The Hartree–Fock weight in propynal, from energy moments

Propynal, C₃H₂O, has the SMILES C#CC=O, whose order numbers its heavy atoms. It is held planar, with these (y, z) in Å: C1 (0.40, −1.49), C2 (0.11, −0.32), C3 (−0.29, 1.08), O4 (0.49, 2.01), H on C1 (0.68, −2.52), H on C3 (−1.39, 1.24). Ĥ is the Coulomb Hamiltonian of 20 electrons (8 more are frozen) in 12 orbitals: 5a′² 6a′² 7a′² 8a′² 9a′² 10a′² 1a″² 11a′² 12a′² 2a″² of Hartree–Fock (RHF) in cc-pVDZ, and the lowest 2 of the 8 virtual combinations closest to the STO-3G space. Its rounded integrals define a finite-basis problem, not the continuum one. Energies are in mEh, with totals counted from E(RHF) = −189.555 Eh. The Fock levels are 5a′ −1412 (66% on O4), 6a′ −1070 (44% on C2), 7a′ −915 (34% on C3), 8a′ −754 (34% on C1), 9a′ −709 (28% on C3), 10a′ −663 (72% on O4), 1a″ −557 (50% on O4), 11a′ −460 (74% on O4), 12a′ −429 (51% on C1), 2a″ −422, 3a″ 165 (40% on C3) and 13a′ 302. Percentages are uncertified weights of orbitals on atoms and, below, of vectors in excitations i → a of the RHF determinant (only the largest are listed).

ψ is the lowest of 924 ¹A′ states (in Cs), with energy E₀. Bound w = |⟨Φ|ψ⟩|², for the RHF determinant Φ, from its Lanczos coefficients a_k (diagonal) and b_k, which encode its energy moments, and a sharp floor under the second level. Bounds are rounded outwards. Widths are taken from the printed bounds; other table entries, intermediate steps and diagnostics use unrounded values.

As exceptions, (V/D)², the share of the variance and the share of the slack come from the printed numbers.

The second ¹A′ level (72% 2a″ → 3a″), rounded down, is β = 290. A verified Cholesky factorization of Ĥ − β plus a rank-one term proves that only ψ lies below it (this step needs the whole matrix, and is not timed below). So w is Φ's whole weight below 290. These are the heaviest excitations in ψ, each with the norm V and mean energy D of its part of ĤΦ, and the first-order weight (V/D)² (all uncertified):
excitation | coupling V | energy D | (V/D)² | weight in ψ
12a′² → 13a′² | 128 | 811 | 0.025 | 0.018
1a″² → 3a″² | 114 | 890 | 0.016 | 0.012
12a′ 2a″ → 3a″ 13a′ | 112 | 923 | 0.015 | 0.0092
2a″² → 3a″² | 69 | 840 | 0.0067 | 0.0044
1a″ 2a″ → 3a″² | 34 | 784 | 0.0019 | 0.0032

Their V² make up 76% of the variance, b₁² = 251.13². With a₁ = 0, Cantelli's inequality gives w ≥ 290²/(290² + 251.13²) ≈ 0.571. Next, a₂ = 1222.13, so the Ritz values are 611.065 ∓ √(611.065² + 251.13²) = −49.59 and 1271.72. As E₀ is below the first, averaging (Ĥ − 1271.72)² in Φ gives w ≤ (251.13² + 1271.72²)/1321.31² ≈ 0.963 (Gauss). For the other side, the pivots of the Lanczos matrix minus β start from d₁ = −290, with d₂ = 1222.13 − 290 + 251.13²/290 = 1149.6. Closing the chain with a* = β + b₂²/d₂ = 290 + 546.80²/1149.6 = 550.1 makes β an eigenvalue, with the levels −76.7, 290 and 1558.9 (Gauss–Radau) and the lowest eigenvector (1, −0.3056, 0.2666). No spectrum with these moments has less weight below β (Chebyshev–Markov–Stieltjes), so w ≥ 1/(1 + 0.3056² + 0.2666²) ≈ 0.858.

Repeating this for 9 steps (3 ms to find a_k and b_k), the lowest levels also enclose E₀ (Lehmann, Ritz). The last column uses the uncertified w = 0.94634:
k | a_k | b_k | d_k | a* | E₀ ≥ | E₀ ≤ | w ≥ | w ≤ | width/(1 − w)
1 | 0 | 251 | −290 | 73 | −217.5 | 0 | 0.571 | 1 | 8.0
2 | 1222 | 547 | 1150 | 550 | −76.8 | −49.5 | 0.858 | 0.963 | 2.0
3 | 2094 | 782 | 1544 | 686 | −59.7 | −55.3 | 0.929 | 0.951 | 0.41
4 | 2750 | 1452 | 2063 | 1312 | −57.4 | −56.1 | 0.9414 | 0.9486 | 0.13
5 | 3324 | 1739 | 2012 | 1793 | −56.83 | −56.37 | 0.9444 | 0.9476 | 0.060
6 | 3525 | 1577 | 1732 | 1725 | −56.68 | −56.50 | 0.9455 | 0.9470 | 0.028
7 | 3359 | 1370 | 1634 | 1439 | −56.615 | −56.553 | 0.94599 | 0.94656 | 0.011
8 | 3216 | 1461 | 1777 | 1491 | −56.593 | −56.570 | 0.94619 | 0.94643 | 0.0045
9 | 3289 | 1596 | 1798 | 1706 | −56.5851 | −56.5768 | 0.946273 | 0.946370 | 0.0018

At k = 3, 79% of the slack is in the lower bound, whose spectrum puts 0.032 at 290. The true second level has 0.00012, and the heaviest excited levels have 0.0070 at 881 (23% 1a″² → 3a″²), 0.0045 at 988 (17% 12a′ 2a″ → 3a″ 13a′) and 0.0046 at 1048 (11% 1a″ 11a′ 2a″ → 3a″² 13a′), uncertified. Lowering β to 117 or 13 would leave w ≥ 0.884 or 0.676. Knowing E₀ = −56.58 would give Eckart's w ≥ 290/346.58 ≈ 0.836, and Gordon's w ≤ 1/(1 + (56.58/251.13)²) ≈ 0.952, and then [0.933, 0.948] at k = 2, [0.9445, 0.9469] at k = 3 and [0.94577, 0.94654] at k = 4.

Varying C1–C2 (moving its two sides rigidly), with new orbitals each time:
C1–C2 | b₁ | a₂ | b₂ | β | w ≥ (Cantelli) | w at k = 2 | w later | heaviest excitation
1.10 Å | 245 | 1283 | 570 | 338 | 0.655 | [0.885, 0.968] | [0.9499, 0.9527] at k = 5 | 1.4% 1a″² → 3a″²
1.21 Å | 251 | 1222 | 547 | 290 | 0.571 | [0.858, 0.963] | [0.9444, 0.9476] at k = 5 | 1.8% 12a′² → 13a′²
1.40 Å | 266 | 1109 | 517 | 205 | 0.371 | [0.775, 0.951] | [0.9248, 0.9290] at k = 6 | 2.8% 12a′² → 13a′²
1.60 Å | 256 | 999 | 542 | 121 | 0.182 | [0.609, 0.945] | [0.8383, 0.8427] at k = 9 | 4.7% 12a′ 2a″ → 3a″ 13a′
1.90 Å | 203 | 1113 | 499 | 65 | 0.093 | [0.540, 0.970] | [0.9070, 0.9120] at k = 12 | 2.1% 2a″ → 3a″

So w is lower at 1.60 Å than at any other value shown.